Proving the ground-state spin of ions of spin 1 and 3/2 joined by a ligand at 150° as the crystal field varies

The cluster has seven orbitals and nine electrons, with model parameters in eV:
- ion A: orbitals d₁ and d₂ at ε = −10; U = 8, J = 1
- ligand L: orbitals x and y at ε = −6; U = 3, J = 0.6
- ion B: orbitals d₁, d₂ and d₃ at ε = −16; U = 8, J = 1
Each atom has Σ εᵢnᵢ + U Σ nᵢ↑nᵢ↓, plus Kanamori's (U − 5J/2)nᵢnⱼ − 2J Sᵢ·Sⱼ + J(c†ᵢ↑c†ᵢ↓cⱼ↓cⱼ↑ + h.c.) for each pair of its orbitals. The hopping −t Σσ (c†ᵢσ cⱼσ + h.c.) has t = 0.58 for A(d₁)–L(x); t = −0.58 for B(d₁)–L(x); t = 0.16 for A(d₁)–L(y) and B(d₁)–L(y).

Let H(λ) be this Hamiltonian with λ eV added to the levels of A(d₂) and B(d₂). E(S) is the finite model's lowest energy with nine electrons and total spin S. Which spin is lowest at each point of 3 ≤ λ ≤ 5?

Lower bounds are rounded down, intervals where the spin is proved are rounded inwards, and those that contain a crossing outwards. Percentages come from the printed intervals.

Values on a grid prove nothing in between, but each E is a minimum of functions linear in λ, and so is concave. It therefore lies above the chord through any two lower bounds, between their points, and below the straight line ⟨H(λ)⟩ of any one trial state, whose slope is that state's occupation of the raised orbitals. The lower bounds below come from verified Cholesky factorizations (the numbers of multiplets are 490 for S = 1/2 and 224 for S = 3/2; 0.3 s in all), and the lines from the lowest state at each point, rounded upwards.

λ | E(1/2) ≥ | line above E(1/2) | E(3/2) ≥ | line above E(3/2) | other spins ≥
3 | −54.1785 | −60.1784 + 2.0001λ | −54.2544 | −57.4152 + 1.0537λ | −54.1744
3.5 | −53.4026 | −53.6774 + 0.0786λ | −53.7313 | −57.3705 + 1.0399λ | −53.1744
3.84 | −53.3782 | −53.6306 + 0.0658λ | −53.3789 | −57.3464 + 1.0333λ | −52.4944
5 | −53.3191 | −53.5162 + 0.0395λ | −52.1892 | −57.2879 + 1.0198λ | −50.1744

The lines above E(3/2) from λ = 3 and 3.5 meet at λ ≈ 3.23913, at a height of −54.0021. The nearest rival chord, under E(1/2), is at −53.8074 there and clears both ends too, so S = 3/2 on that whole interval. Between λ = 5 and 3.84, the chord under E(3/2) minus the line −53.5162 + 0.0395λ above E(1/2) goes from 1.1295 to −0.01438, which gives S = 1/2 from 5 down to 3.855. The points were chosen one at a time, each near the middle of a long stretch that was still open. Using every interval's chords and the lines from its two ends, they decide this much:

point added | proved | share of the range left open
3 and 5 | S = 3/2 on (3, 3.12); S = 1/2 on (3.87, 5) | 38%
3.5 | S = 3/2 on (3, 3.833); S = 1/2 on (3.847, 5) | 0.70%
3.84 | S = 3/2 on (3, 3.8403); S = 1/2 on (3.8411, 5) | 0.040%

The quartet and the doublet cross somewhere in 3.8403 ≤ λ ≤ 3.8411. At λ = 3.84 their lines' slopes are 1.0333 and 0.0658, so raising λ favours the doublet.